Sums of squares for the gap of a qutrit chain with a matrix-product ground state

On an infinite chain with the states |0⟩, |1⟩, |2⟩, Ω has amplitudes ⋯A(s₁)A(s₂)⋯, where
A(0) = [[0,1,0], [0,0,1], [0,0,0]]
A(1) = [[0,0,0], [0,0,0], [1,0,0]]
A(2) = [[1,0,0], [0,−1,0], [0,0,−1]]
In H = Σhᵢ, each h = P₁ + 2P₂ + 2P₃ + 2P₄ + P₅ + P₆ + 3P₇ acts on 3 adjacent sites. The P's project on the spans of these orthogonal vectors (squared norms in brackets):
P₁: φ₁ = |000⟩ (1); φ₂ = |011⟩ (1); φ₃ = |101⟩ (1); φ₄ = |110⟩ (1); φ₅ = |111⟩ (1); φ₆ = |112⟩ (1); φ₇ = |121⟩ (1); φ₈ = |211⟩ (1)
P₂: φ₉ = |001⟩ − |010⟩ − |100⟩ − |222⟩ (4)
P₃: φ₁₀ = |002⟩ − |020⟩ (2); φ₁₁ = |002⟩ + |020⟩ + 2|200⟩ (6)
P₄: φ₁₂ = |012⟩ + |021⟩ (2); φ₁₃ = |012⟩ − |021⟩ + 2|201⟩ (6)
P₅: φ₁₄ = |022⟩ − |220⟩ (2)
P₆: φ₁₅ = |102⟩ + |120⟩ (2); φ₁₆ = |102⟩ − |120⟩ − 2|210⟩ (6)
P₇: φ₁₇ = |122⟩ + |212⟩ (2); φ₁₈ = |122⟩ − |212⟩ − 2|221⟩ (6)
Bound the bulk gap Δ.

All bounds are rounded outwards (lower ones down, upper ones up). The percentage width comes from the printed bounds.

The entries of A(s₁)A(s₂)A(s₃) give the 3-site states that occur in Ω:
(1,1): |001⟩ + |222⟩
(1,2): |022⟩ − |202⟩ + |220⟩
(1,3): −|002⟩ − |020⟩ + |200⟩
(2,1): |012⟩ − |021⟩ − |201⟩
(2,2): |010⟩ − |222⟩
(2,3): |022⟩ + |202⟩ + |220⟩
(3,1): |122⟩ − |212⟩ + |221⟩
(3,2): −|102⟩ + |120⟩ − |210⟩
(3,3): |100⟩ − |222⟩
They span 9 of 27 dimensions. Products of length 3 span all 3×3 matrices and 4 sites have exactly 9 zero-energy states. So on any longer stretch those differ only by their end indices, and Ω is the infinite chain's only one.

The transfer map E(X) = ΣA(s)XA(s)ᵀ is [[1,1,0], [0,1,1], [1,0,1]] on X₁₁,X₂₂,X₃₃, [[−1,1], [0,1]] on X₁₂,X₂₃ (likewise transposed) and −1 on X₁₃ (likewise transposed). From (x + 1)⁴(x − 1)²(x − 2)(x² − x + 1) = 0 its top eigenvalue is λ = 2, with left eigenvector L = diag(1, 1, 1) and right R = diag(1, 1, 1). The next in modulus is 1, so the correlation length is 1.44.

Upper bound. Superpose, with phases zˣ = e^(ikx), the states in which site x has B in place of A, where B(0) = 2e₁₃, B(1) = 0, B(2) = −e₁₂ in matrix units eᵢⱼ. A term of H feels only the copies with B under it, and each φ with N ≠ 0 contributes:
φ | N = ⟨φ|BAA + zABA + z²AAB⟩ | weight × tr(N†LNR)/‖φ‖²
φ₃ | 2ze₃₁ | 4
φ₉ | (−1−z+z²)e₁₂ − 2z²e₂₃ | 7/2 − cos 2k
φ₁₂ | −z²e₂₂ | 1
φ₁₃ | (2+4z)e₁₁ − z²e₂₂ | 7 + (16/3) cos k
φ₁₄ | (1+z−2z²)e₁₃ | 3 − cos k − 2 cos 2k
φ₁₅ | (−3z+2z²)e₃₃ | 13/2 − 6 cos k
φ₁₆ | (−z+2z²)e₃₃ | 5/6 − (2/3) cos k
φ₁₇ | ze₃₂ | 3/2
φ₁₈ | (z−2z²)e₃₂ | 5/2 − 2 cos k
The sum 179/6 − (13/3) cos k − 3 cos 2k, over λ³tr(LR) = 24, is the energy per site: 187/144 at k = π. Copies 0,1,2,3 sites apart overlap by 5/6, −1/4, 1/8, −1/16, and the Fourier sum of all overlaps is the squared norm per site, 11/6. So Δ ≤ 17/24. The single mode Σₓe^(ikx)(Oₓ − ⟨O⟩)Ω with O = |2⟩⟨1| and k = π gives 25/24. Optimizing B on 1, 2, 3, 4 sites (18, 54, 162, 486 parameters, 2 s) gives Δ ≤ 0.707, 0.679, 0.641, 0.635 at k = π.

Lower bounds. Let εₘ be the least nonzero level of m consecutive terms with open ends. Terms more than 2 apart commute, so their products are ≥ 0, and ‖h‖ ≤ 3. Squaring the block and adding its translates, as Knabe did, then gives Δ ≥ (mεₘ − 2² × 3)/(m − 2), which no length below makes positive. More flexibly, a semidefinite program makes Σᵢⱼhᵢhⱼ/(m − |i − j|) − γΣhᵢ/m + Y⊗1 − 1⊗Y ≥ 0 on the block, where Y acts on the excited states of m − 1 terms, within each class of strings that they connect. Over all translates Y cancels and only distant products are missing, so H² ≥ γH and Δ ≥ γ.
m | largest matrix | εₘ ≥ | unknowns in Y | γ | seconds
3 | 31 | 0.4902 | 218 | fails (≈ −0.10) | 0.2
4 | 90 | 0.5569 | 2115 | 0.387 | 4
5 | 252 | 0.5617 | – | not run | 0.2

What mattered at m = 4. Each version of that inequality is limited by a worst block state (uncertified), whose products at distance 0, 1, … add up to about the best γ, in units of its energy.
version | % of its energy in the leading parts of h | products by distance | γ
Y = 0 | P₂: 39, P₃: 27, P₅: 11, P₄: 9, the rest: 14 | 1.760, −0.238, −1.827, 0.069 | none
no products beyond distance 2 | P₂: 26, P₁: 18, P₃: 15, P₅: 12, the rest: 29 | 1.662, −0.134, −1.395 | 0.133
full | P₂: 21, P₃: 16, P₅: 15, P₁: 15, the rest: 33 | 1.621, −0.074, −1.294, 0.134 | 0.387
The best trial state puts 14, 8, 1, 10, 9, 45, 13% of its energy in P₁, P₂, P₃, P₄, P₅, P₆, P₇.

So 0.387 ≤ Δ ≤ 0.635, a width of 39% of the upper bound. A ring of 9 sites has gap 0.712 (uncertified), but these bounds are for the infinite chain.